One electron on the bare nuclei of C₂H₃NO₂S (SMILES O=[N+]([O-])/C=C\S)

The 9 nuclei of C₂H₃NO₂S are fixed by this idealized Z-matrix, in bohr and degrees:
O1
N2 O1 2.35
O3 N2 2.35 O1 125
C4 N2 2.75 O1 120 O3 180
C5 C4 2.55 N2 126 O1 0
S6 C5 3.25 C4 130 N2 0
H7 C4 2.05 N2 110 O1 180
H8 C5 2.05 C4 116 N2 180
H9 S6 2.55 C5 99 C4 0
One nonrelativistic electron in ℝ³ has H = −½Δ − Σ Zᵢ/rᵢ in atomic units. We enclose the deepest levels of this ion, C₂H₃NO₂S⁵³⁺.

Bounds are rounded outwards (lower ones down, upper ones up). Percentages come from the printed numbers.

Near a nucleus Z, the other 8 attract by Φ + U₁ + U₂ + …, where the multipole Uₗ has the angular mean square (Mₗrˡ)²/(2l+1), so M₁ is the field. Its 1s level should be near e = −Z²/2 − Φ. Distances are shown rounded, but all sums use them unrounded.
S6: Φ = 8/5.62 + 7/6.26 + 8/8.59 + 6/5.26 + 6/3.25 + 1/7.14 + 1/4.49 + 1/2.55 ≈ 7.212, so e ≈ −135.212. The fields, 0.57 from C5, 0.25 from O1, 0.22 from C4, 0.18 from N2 and 4 more, combine to M₁ = 1.28; M₂ = 0.224 and M₃ = 0.066.

Cutting space into disjoint balls and their exterior, with Neumann conditions, lowers every level. For a nucleus alone in a ball of radius d, the slopes of hydrogen's regular s and p solutions at Zd give floors, in units of Z²: S (d = 0.9) has its first two levels above −0.501×256 and −0.127×256; O (d = 0.6) has no level under −0.509×64; N (d = 0.6) has no level under −0.522×49; C (d = 0.7) has no level under −0.522×36; H (d = 0.5) has no level under −3.056. In O1's ball the others attract by at most Σ Z/(distance − 0.6) ≈ 7/1.75 + 8/3.57 + 6/3.82 + 6/4.82 + 16/5.02 + 1/5.49 + 1/6.85 + 1/3.03, which rounds up to 12.9. The exterior's potential is harmonic, so it is lowest on some ball's surface. For each ball, here are that attraction, the floors under its first two levels, and the floor under the potential on its surface.
ball | others | first | second | surface
O1 | 12.9 | −45.5 | – | −26.3
N2 | 17.0 | −42.6 | – | −28.7
O3 | 11.4 | −44.0 | – | −24.8
C4 | 15.8 | −34.6 | – | −24.4
C5 | 15.6 | −34.4 | – | −24.2
S6 | 9.1 | −137.4 | −41.7 | −26.9
H9 (the worst H) | 16.2 | −19.3 | – | −18.2
So at most one level lies under ρ = −45.5, set by O1's first level, and the ground energy is at least −137.4, against −1458 for the united atom. The balls tried give no ρ a full hartree above the 1s levels of C, N and O, so those aren't enclosed.

With that count, Temple's lower bound lies about σ²/(−45.5 − e) under the energy of a trial function with variance σ². A plain 1s has σ² ≈ M₁²/Z² + 9M₂²/2Z⁴ + 45M₃²/Z⁶. The factor 1 + Σ Uₗ(1/(lZ²) + r/((l+1)Z)), over l ≤ L, cancels those multipoles and gains about 9M₁²/4Z⁴ + 15M₂²/2Z⁶ + 525M₃²/8Z⁸.
S6: σ² ≈ 1.28²/256 + 0.224²/14564 + 0.066²/372827 ≈ 0.0064, and with every remainder bounded it is at most 0.0064, costing 0.0064/89.7 = 7.1×10⁻⁵. Polarizing gains 5.6×10⁻⁵ + 2.2×10⁻⁸ + 6.7×10⁻¹¹, and leaves σ² ≤ 3.8×10⁻⁶, 3.6×10⁻⁸, 2.3×10⁻⁸ for L = 1, 2, 3.

Temple's and Ritz's bounds take 90 ms of interval arithmetic. The table has the level's enclosure without polarization, its widths before rounding as L grows, and the best enclosure.
level | near | L=0 | widths at L=1, 2, 3 | best | width/Φ
1 | S6 | [−135.212215, −135.212143] | 4×10⁻⁸, 4×10⁻¹⁰, 2×10⁻¹⁰ | [−135.212199323, −135.212199322] | 1×10⁻⁸%

To more digits S6's e is in [−135.2121432, −135.2121431], so level 1 lies between 5.61×10⁻⁵ and 5.63×10⁻⁵ below it. The balls' −137.4 was 1.6% too low.